Weighted Anderson clusters for a spin-(½, 1, 1) Heisenberg strip with three sites, two triangles and two pentagons per cell

Each cell n ∈ ℤ has spins aₙ, bₙ and cₙ of lengths ½, 1 and 1 (ħ = 1), and

H = Σₙ [aₙ·bₙ + aₙ·cₙ + aₙ·bₙ₊₁ + bₙ·cₙ + 0.5 bₙ·bₙ₊₁ + cₙ·aₙ₊₂].

Bound the ground-state energy per cell, e, by sharing each coupling among its copies in a finite cluster, equally and then optimally.

Gaps come from the printed, rounded bounds.

If the translates of K add up to H, then e is at least K's lowest level. All bounds are verified and rounded outwards. On the consecutive sites c₁, a₂, b₂, c₂, a₃, b₃ (written c₁…b₃), equal shares give

K = (1/2) (a₂·b₂ + a₃·b₃ + b₂·b₃) + a₂·c₂ + a₂·b₃ + b₂·c₂ + c₁·a₃.

The lowest sectors of K begin at −4.442 for total spin 0 (9 multiplets), −4.6803 for 1 (21), −3.595 for 2 (21) and −1.819 for 3 (13). So e ≥ −4.681.

The lowest multiplet has ⟨a₂·b₂⟩ = 0.48 and ⟨a₃·b₃⟩ = −0.40. To first order, moving part of a positive coupling to a copy with a higher mean raises the level. Optimizing and rounding gives

K = 1.5 a₂·b₂ − 0.5 a₃·b₃ + a₂·c₂ + a₂·b₃ + b₂·c₂ + 0.5 b₂·b₃ + c₁·a₃.

The lowest sectors of K begin at −4.293 for total spin 0, −4.140 for 1, −3.688 for 2 and −2.434 for 3. So e ≥ −4.293. This cluster's −4.290 in the table below uses the shares before rounding.

Matrix-product states of bond dimension χ give e ≤ −2.917 (χ = 2), −3.162 (χ = 4), −3.308 (χ = 8), −3.336 (χ = 16), −3.349 (χ = 32) and −3.351 (χ = 48). For 7 of the 11 clusters tried, picked by their results, the table has the lower bound with equal shares, that level's total spin, and the bound with optimized shares. A gap is the distance to −3.351 as a fraction of |e| ≈ 3.351.

cluster | spins | states | equal shares | total spin | gap | optimized | gap | time
c₁…b₃ | 6 | 324 | −4.681 | 1 | 40% | −4.290 | 28% | 0.04 s
a₁…a₃ | 7 | 648 | −4.045 | ½ | 21% | −3.828 | 14% | 0.09 s
b₁…b₃ | 7 | 972 | −4.257 | 1 | 27% | −4.024 | 20% | 0.1 s
c₁…c₃ | 7 | 972 | −4.094 | 1 | 22% | −3.867 | 15% | 0.09 s
a₁…b₃ | 8 | 1944 | −3.884 | 3/2 | 16% | −3.737 | 12% | 0.2 s
c₁…b₄ | 9 | 5832 | −3.765 | 3/2 | 12% | −3.590 | 7.1% | 0.5 s
c₁…c₄ | 10 | 17496 | −3.638 | 3/2 | 8.6% | −3.566 | 6.4% | 2 s

So −3.566 ≤ e ≤ −3.351. The lower bound comes from the row c₁…c₄, whose shares are listed below. On a₁…b₃ optimizing gains 0.147. With the rest kept equal, reweighting aₙ·bₙ, aₙ·cₙ, aₙ·bₙ₊₁ and bₙ·cₙ alone recovers 99% of the unrounded gain; bₙ·bₙ₊₁ alone, 0.2% (separate gains need not add up).

On c₁…c₄, the rounded shares below, listed from left to right, prove e ≥ −3.566. At the optimum, some state of the lowest level gives all copies of a term one mean. The means are uncertified.

term | copies' means at equal shares | new shares | common mean at the optimum | trial state
aₙ·bₙ | 0.46, 0.27, 0.30 | 0.35, 0.47, 0.18 | 0.323 | 0.400
aₙ·cₙ | −0.54, −0.47, −0.51 | 0.24, 0.63, 0.13 | −0.488 | −0.558
aₙ·bₙ₊₁ | −0.81, −0.58 | 0.31, 0.69 | −0.605 | −0.626
bₙ·cₙ | −1.48, −1.33, −1.58 | 0.27, 0.51, 0.22 | −1.535 | −1.453
bₙ·bₙ₊₁ | −1.08, −0.89 | 0.24, 0.26 | −0.956 | −0.940
cₙ·aₙ₊₂ | −0.79, −0.84 | 0.78, 0.22 | −0.783 | −0.644

With coupling J on aₙ·bₙ, aₙ·cₙ, aₙ·bₙ₊₁, bₙ·cₙ and cₙ·aₙ₊₂, the cluster c₁…b₃ has these rounded best shares. The upper bounds use χ ≤ 16.

J | equal-share bound | shares of aₙ·bₙ | e ≥ | e ≤
0.25 | −1.740 | 0.5, −0.25 | −1.629 | −1.270
0.5 | −2.680 | 1, −0.5 | −2.434 | −1.934
1.5 | −6.738 | 1.75, −0.25 | −6.227 | −4.784
2 | −8.818 | 2, 0 | −8.175 | −6.254